A particle in a polyiamond of 19 triangles

▲A ·· ·· ·· ▲B ·· ▲C
▼D ▲E ▼F ▲G ▼H ▲I ▼J
▲K ▼L ▲M ▼N ▲O ▼P ▲Q
▼R ·· ▼S ·· ·· ·· ··

These equilateral triangles of side 1 are joined along their common edges. Bound the lowest eigenvalue λ₁ of the continuum −∇² with hard walls. How fast do the bounds converge?

Bounds are rounded outwards (lower ones down, upper ones up), and the tabulated levels μ are rounded down. Gaps and errors come from the printed numbers.

The area is 19√3/4, so Faber–Krahn gives λ₁ ≥ 2.208. Along the three lattice directions, chord lengths ℓ are at most (4, 3, 3) in E, H, I, L, M and P; (4, 3, 2) in F, G, N and O; (4, 3, 1) in D, J, K and Q. Each chord costs at least π²/ℓ², |∇ψ|² is 2/3 of the three squared derivatives' sum, and no triangle, listed or not, has a smaller Σ1/ℓ² than the first, so λ₁ ≥ (2π²/3)(1/16 + 1/9 + 1/9) ≥ 1.873.

Crouzeix–Raviart functions are linear on each triangle and match only at edge midpoints. Their lowest level μ obeys μu = 16u − 4s, where s sums u over the other edges of an edge's two triangles. By Collatz–Wielandt, the largest s/u for any positive u on the 20 inner edges bounds μ from below:

edge | u | s | s/u ≤
AD | 12 | 39 | 3.250
BH | 47 | 84 + 71 = 155 | 3.298
CJ | 14 | 44 | 3.143
DE | 39 | 12 + 52 + 63 = 127 | 3.257
EF | 52 | 39 + 63 + 69 = 171 | 3.289
EL | 63 | 39 + 52 + 45 + 72 = 208 | 3.302
FG | 69 | 52 + 84 + 92 = 228 | 3.305
GH | 84 | 47 + 69 + 92 + 71 = 279 | 3.322
GN | 92 | 69 + 84 + 84 + 68 = 305 | 3.316
HI | 71 | 47 + 84 + 44 + 60 = 235 | 3.310
IJ | 44 | 14 + 71 + 60 = 145 | 3.296
IP | 60 | 71 + 44 + 49 + 33 = 197 | 3.284
KL | 45 | 63 + 14 + 72 = 149 | 3.312
KR | 14 | 45 | 3.215
LM | 72 | 63 + 45 + 84 + 47 = 239 | 3.320
MN | 84 | 92 + 72 + 47 + 68 = 279 | 3.322
MS | 47 | 72 + 84 = 156 | 3.320
NO | 68 | 92 + 84 + 49 = 225 | 3.309
OP | 49 | 60 + 68 + 33 = 161 | 3.286
PQ | 33 | 60 + 49 = 109 | 3.304

So μ ≥ 16 − 4×93/28 = 19/7, from GH and MN. Liu's bound 1/λ₁ ≤ 1/μ + (0.1893h)² allows for what such functions miss on triangles of side h. With h = 1 it gives λ₁ ≥ 2.473. From above, take a continuous piecewise linear ψ with these values on the lattice with h = 1/2, where dots lie on the wall:

     ·               ·       ·
   ·   ·           ·   ·   ·   ·
 ·   1   ·   ·   ·   6   ·   1   ·
   ·   5  10  14  15  12   5   ·
     ·  11  18  20  18  11   ·
   ·   5  12  15  14  10   4   ·
 ·   1   ·   6   ·   ·   ·   ·   ·
   ·   ·   ·   ·
     ·       ·

With Σψ² = 2786 and Σψψ′ = 6414 over neighbouring pairs, λ₁ ≤ 32(8358 − 6414)/(8358 + 6414) ≤ 4.212. On finer meshes, the same two methods give:

h | edges | μ | lower | upper | gap/upper | time
1/2 | 97 | 3.35257 | 3.2548 | 4.2049 | 23% | 8 ms
1/4 | 422 | 3.56458 | 3.5363 | 3.8456 | 8.0% | 10 ms
1/8 | 1756 | 3.64062 | 3.6332 | 3.7393 | 2.8% | 30 ms
1/16 | 7160 | 3.668405 | 3.66652 | 3.70453 | 1.0% | 0.3 s (also bounding λ₂ to λ₅)

Given λ₂ ≥ 6.31 from the last mesh, Lehmann–Goerisch with 2517 quartic functions narrows this to 3.68523 ≤ λ₁ ≤ 3.68541.

Against λ₁ ≈ 3.68532, halving h divides the lower bound's error by 2.89, 2.86 and 2.77 in turn, and the upper bound's by 3.24, 2.97 and 2.81. The widest corners are 300°, where ψ grows as r^(3/5), so the factor should tend to 2^(6/5) = 2.30 rather than 4.